Gap of a frustration-free condensate with 4 modes

N bosons with annihilators a, b, c, d have the Hamiltonian H/N, where H = B₁†B₁ + B₂†B₂ + B₃†B₃ + B₄†B₄ + B₅†B₅ + B₆†B₆ + B₇†B₇ and
B₁ = 2a² − ad
B₂ = 2ab − ad
B₃ = ad − 2bc
B₄ = ad − bd
B₅ = bc − c²
B₆ = 4c² − d²
B₇ = 2cd − d²
Bound the least nonzero level Δ as N → ∞.

All bounds are rounded outwards (lower ones down, upper ones up). The percentage width comes from the printed bounds.

H is a sum of positive terms hᵢⱼ, one for each pair of particles. On monomials in the creation operators it acts by differentiation, and is an integer matrix. Two particles: H = [[8,0,−2,0,0,0,0,0], [0,4,−2,0,0,0,0,0], [−4,−2,4,−2,−1,0,0,0], [0,0,−2,5,0,−2,0,0], [0,0,−1,0,1,0,0,0], [0,0,0,−1,0,34,0,−8], [0,0,0,0,0,0,4,−4], [0,0,0,0,0,−8,−2,4]] on a²,ab,ad,bc,bd,c²,cd,d²; and H = 0 on any other pair. So a pair term has norm at most 36.076.

Upper bounds. A condensate φ on which every B vanishes has zero energy. Move one boson to an eigenvector of the weighted sum of ∇B∇Bᵀ/|φ|². That state is an eigenstate of H/N up to an error of order 1/√N, so each nonzero eigenvalue x is at least Δ. For example, by amplitudes a:b:c:d,
0:1:0:0 has [[4,0,0,0], [0,0,0,0], [0,0,5,0], [0,0,0,1]], x(x − 1)(x − 4)(x − 5) = 0, so Δ ≤ 1.
1:1:1:2 has [[12,−8,−4,0], [−8,13,3,−4], [−4,3,85,−42], [0,−4,−42,23]]/7, x(49x³ − 931x² + 2942x − 1924) = 0, so Δ ≤ 0.8962.

Lower bounds. H² sums products of pair terms that coincide (≥ 0), share one particle (T) or are disjoint (R ≥ 0). If T + tR ≥ κH for n particles and some fixed t, averaging over the n-subsets of N particles gives T + tR(n − 3)/(N − 3) ≥ κH(N − 2)/(n − 2). For large N the left side is at most H², so Δ ≥ κ/(n − 2).

Lower bounds on Δ as n grows. Knabe's version uses only the n-particle gap ε and the pair term's norm, and the other columns are κ/(n − 2):
n | largest matrix | gap ε of H ≥ | Knabe (ε − 36.076)/(n − 2) | t = 0 | t = 1 | t = 100 | seconds
3 | 19 | 0.3287 | none | fails (≈ −3.9) | fails (≈ −3.9) | fails (≈ −3.9) | 0.02
4 | 34 | 0.5663 | none | fails (≈ −2.1) | fails (≈ −1.6) | 0.175 | 0.03
5 | 55 | 0.8457 | none | fails (≈ −1.3) | fails (≈ −0.85) | 0.631 | 0.03
7 | 119 | 1.536 | none | fails (≈ −0.62) | fails (≈ −0.24) | 0.812 | 0.06
10 | 285 | 2.915 | none | fails (≈ −0.18) | 0.0310 | 0.859 | 0.4

So 0.859 ≤ Δ ≤ 0.8962, a width of 4.2% of the upper bound. A worst state (uncertified) at n = 10, t = 100 has mean composition 16:16:14:54%, against 14.3:14.3:14.3:57.1% for the best condensate above.